Cutting 1,2,4,5-tetramethylenebenzene into fragments: lower bounds in the Hubbard model

The molecule is C₁₀H₁₀, with the SMILES [CH2]C1=CC(=C)C(=C)C=C1[CH2]. Its 10 carbons, numbered in that order, have one π orbital each, and the 10 bonds are 1–2–3–4–5, 6–7, 8–9–10, 2–9, 4–6 and 6–8. The Hamiltonian is H = −t Σ hᵢⱼ + U Σ nᵢ↑nᵢ↓, where hᵢⱼ = Σσ (c†ᵢσ cⱼσ + h.c.) hops along a bond. Here t = 1 and U = 8, so energies are in units of t.

We bound E₀, the lowest energy of this finite lattice model with 10 π electrons, using interacting pieces of at most six atoms.

Bounds are rounded outwards (lower ones down, upper ones up). Gaps and percentages come from the printed numbers.

From above, the best determinant found, which breaks spin symmetry with |n↑ − n↓| up to 0.97, gives −2.446 and a Lanczos vector of spin 0 over 63,504 determinants gives E₀ ≤ −3.148, with a hopping energy of −5.96. For a lower bound, put xᵢ = nᵢ − 1 and qᵢ = xᵢ²/2. Since Σxᵢ = 0, the on-site terms equal 8Σqᵢ. If H is cut into pieces, E₀ is at least the sum of their lowest eigenvalues, each taken over all electron numbers N and spins S (Anderson's bound).

Start with the bonds. Each term is shared equally among those of the 10 pieces that contain it. Like pieces share a row.

piece | how many | N, S | energy ≥
−h₁₂ + 8q₁ + (8/3)q₂ | 4 | 2, 0 | −0.6667
−h₂₃ + (8/3)q₂ + 4q₃ | 4 | 2, 0 | −0.9368
−h₂₉ + (8/3)(q₂ + q₉) | 2 | 2, 0 | −1.0704

So E₀ ≥ −4×0.6667 − 4×0.9368 − 2×1.0704 = −8.5548. The pieces' ground states disagree: ⟨q₂⟩ is 0.050 in {1, 2} but 0.111 in {2, 9} (the symmetry-averaged trial state has 0.049). Moving a little of a term to the piece where it contributes the higher energy raises the sum.

The next table tunes the shares, then adds a free-electron piece that spans the whole graph (its minimum is −Σ|one-electron levels|), and then lets overlapping pieces trade terms Sᵢ·Sⱼ, xᵢxⱼ and longer hops that cancel in the sum. A piece that lies inside a larger one is dropped. A linking piece is a bond that those rings miss, with its neighbours if that makes at most six.

pieces | how many | atoms in each | equal | tuned | free piece | trades | gap/hopping energy | seconds
bonds | 10 | 2 | −8.555 | −8.285 | −7.807 | −7.807 | 78% | 0.2
stars (an atom and its neighbours) | 6 | 3–4 | −4.619 | −3.577 | −3.577 | −3.536 | 6.5% | 0.4
connected triples | 14 | 3 | −5.386 | −4.631 | −4.631 | −4.539 | 23% | 0.7
hexagons with linking pieces | 5 | 4–6 | −4.527 | −3.559 | −3.559 | −3.440 | 4.9% | 4.3
connected sets of four | 20 | 4 | −5.149 | −3.555 | −3.554 | −3.431 | 4.7% | 2.6
bonds with all their neighbours | 6 | 5–6 | −4.272 | −3.344 | −3.344 | −3.302 | 2.6% | 4.8

For the bonds with all their neighbours, the three steps remove 83%, 0% and 4% of the equal shares' gap.

Here is a whole certificate on the bonds with all their neighbours, with the shares from the column “trades” rounded. One piece is left with no terms. Copies are images under the symmetries of H. A piece's slack is its mean in the symmetry-averaged trial state less its bound.

piece | copies | N, S | energy ≥ | slack
−0.46h₁₂ − 0.34h₂₃ − 0.24h₂₉ − 0.3h₃₄ + 4.04q₁ + 3.37q₂ + 3.87q₃ + 0.16q₄ + 0.02q₉ − 0.02x₁x₂ + 0.87x₁x₃ − 0.48x₁x₉ + 0.86x₂x₃ − 0.32x₂x₉ − 0.39x₃x₄ − 0.08x₃x₉ − 0.13S₁·S₂ − 0.21S₁·S₃ + 0.07S₁·S₉ − 0.06(S₂·S₃ + S₂·S₉) − 0.12S₃·S₄ − 0.04S₃·S₉ | 4 | 5, 1/2 | −0.331 | 0.026
−0.54(h₁₂ + h₉,₁₀) − 0.36(h₂₃ + h₈₉) − 0.52h₂₉ + 3.96(q₁ + q₁₀) + 4.45(q₂ + q₉) + 0.13(q₃ + q₈) + 0.02(x₁x₂ + x₉x₁₀) − 0.87(x₁x₃ + x₈x₁₀) + 0.48(x₁x₉ + x₂x₁₀) − 0.47(x₂x₃ + x₈x₉) + 0.08(x₂x₈ + x₃x₉) + 0.64x₂x₉ + 0.13(S₁·S₂ + S₉·S₁₀) + 0.21(S₁·S₃ + S₈·S₁₀) − 0.07(S₁·S₉ + S₂·S₁₀) + 0.18(S₂·S₃ + S₈·S₉) + 0.04(S₂·S₈ + S₃·S₉) + 0.12S₂·S₉ | 2 | 6, 0 | −0.990 | 0.026

So E₀ ≥ −4×0.331 − 2×0.990 = −3.304. The slacks of all copies add up to 0.156, which is this certificate's gap, and 67% of that lies in the piece on {1, 2, 3, 4, 9} and its images. The best entry in the table of all the cuts gives −3.302 ≤ E₀ ≤ −3.148.